A sum of squares for an Ising model with Dzyaloshinskii–Moriya terms on an open chain of three sites

Each site has a spin ½ with Pauli matrices X, Y, Z, and a string is a product of these. Enclose the lowest eigenvalue E₀ of
  (a) H = −3Z₁Z₂ − 3Z₂Z₃ + X₁Z₂ − Z₁X₂ + X₂Z₃ − Z₂X₃
  (b) H = −4Z₁Z₂ − 4Z₂Z₃ + X₁Z₂ − Z₁X₂ + X₂Z₃ − Z₂X₃

Bounds are rounded outwards (lower ones down, upper ones up). Unless stated otherwise, percentages come from the rounded numbers as printed.

(a) Giving each term its own lowest eigenvalue, E₀ ≥ −10. The aim is to write the energy as a constant plus squares A†A, whose means cannot be negative. In A†A, two strings with real coefficients leave a cross term only if they commute, and a relative factor i reverses that. Take
  A₁ = 8X₁Z₂ + Z₁X₂ − 3X₁X₃ − 8X₁Z₃
    A₁² = 138 + 16Y₁Y₂ − 48Z₂X₃ − 128Z₂Z₃
  A₂ = 3 − 3Z₁Z₂ + X₁Z₂ − Z₁X₂ − iZ₁Y₂Z₃
    A₂†A₂ = 21 − 18Z₁Z₂ + 6X₁Z₂ − 6Z₁X₂ + 6X₂Z₃ − 2Y₁Y₂ − 2Z₂Z₃
Let W = A₁² + 8A₂†A₂, and compare it with the energy term by term:
operator | coefficient in W | in 48H
Z₁Z₂ | 8·(−18) = −144 | −144
Z₂Z₃ | −128 + 8·(−2) = −144 | −144
X₁Z₂ | 8·6 = 48 | 48
Z₁X₂ | 8·(−6) = −48 | −48
X₂Z₃ | 8·6 = 48 | 48
Z₂X₃ | −48 | −48
Y₁Y₂ | 16 + 8·(−2) = 0 | 0
1 | 138 + 8·21 = 306 | 0
So 48H = W − 306. As ⟨W⟩ ≥ 0, E₀ ≥ −51/8 = −6.375.

For an upper bound, take these blocks side by side (unnormalized, with Z = 1 on ↑):
  |↑↓⟩ + 6|↓↓⟩ on sites 1 and 2, with ⟨X₂⟩ = ⟨Z₁X₂⟩ = 0, ⟨Z₂⟩ = −1, ⟨X₁Z₂⟩ = −12/37, ⟨Z₁Z₂⟩ = 35/37
  |↑⟩ − 6|↓⟩ on site 3, with ⟨X₃⟩ = −12/37, ⟨Z₃⟩ = −35/37
A term's mean is the product of its parts' means in the blocks. This gives ⟨H⟩ = −3·(35/37) − 3·(−1)·(−35/37) − 12/37 − (−1)·(−12/37) = −234/37 ≤ −6.3243.

Hence −6.375 ≤ E₀ ≤ −6.3243, a gap of 0.80% of the trial energy's depth below the spectrum's mean (at 0). Numerically (uncertified) E₀ ≈ −6.3592, so the upper bound has 69% of the slack. Of the unrounded lower bound's slack in the ground state, in shares rounded to add up, the squares in turn hold 50%, 50%.

(b) Term by term, E₀ ≥ −12. Take
  A₁ = 12Z₁X₂ − iY₁ + 3iZ₁Y₂X₃ + 11iZ₁Y₂Z₃
    A₁†A₁ = 275 − 24X₁X₂ − 72Z₂X₃ − 264Z₂Z₃
  A₂ = Z₂ − Z₃ − 3X₂ + iX₁Y₂ − 3iZ₁Y₂
    A₂†A₂ = 21 − 2Z₂Z₃ + 2X₁X₂ − 6Z₁X₂ + 6X₂Z₃ + 6X₁Z₂ − 18Z₁Z₂
Let W = A₁†A₁ + 12A₂†A₂:
operator | in W | in 72H
Z₁Z₂ | 12·(−18) = −216 | −288
Z₂Z₃ | −264 + 12·(−2) = −288 | −288
X₁Z₂ | 12·6 = 72 | 72
Z₁X₂ | 12·(−6) = −72 | −72
X₂Z₃ | 12·6 = 72 | 72
Z₂X₃ | −72 | −72
X₁X₂ | −24 + 12·2 = 0 | 0
1 | 275 + 12·21 = 527 | 0
So 72H = W − 527 − 72Z₁Z₂. As ⟨W⟩ ≥ 0 and no string's mean exceeds 1 in size, E₀ ≥ (−527 − 72)/72 = −599/72 ≥ −8.3195.

For an upper bound, take the state:
  7|↑↑↑⟩ + |↑↑↓⟩ − |↓↑↑⟩ on sites 1, 2 and 3, with ⟨X₁Z₂⟩ = −14/51, ⟨Z₁X₂⟩ = ⟨X₂Z₃⟩ = 0, ⟨Z₁Z₂⟩ = ⟨Z₂Z₃⟩ = 49/51, ⟨Z₂X₃⟩ = 14/51
This gives ⟨H⟩ = −4·(49/51) − 4·(49/51) − 14/51 − 14/51 = −140/17 ≤ −8.2352.

Hence −8.3195 ≤ E₀ ≤ −8.2352, a gap of 1.0% of the trial energy's depth below the spectrum's mean (at 0). Numerically E₀ ≈ −8.2613, so the lower bound has 69% of the slack. The squares hold 11%, 28%, and the leftover terms 61%.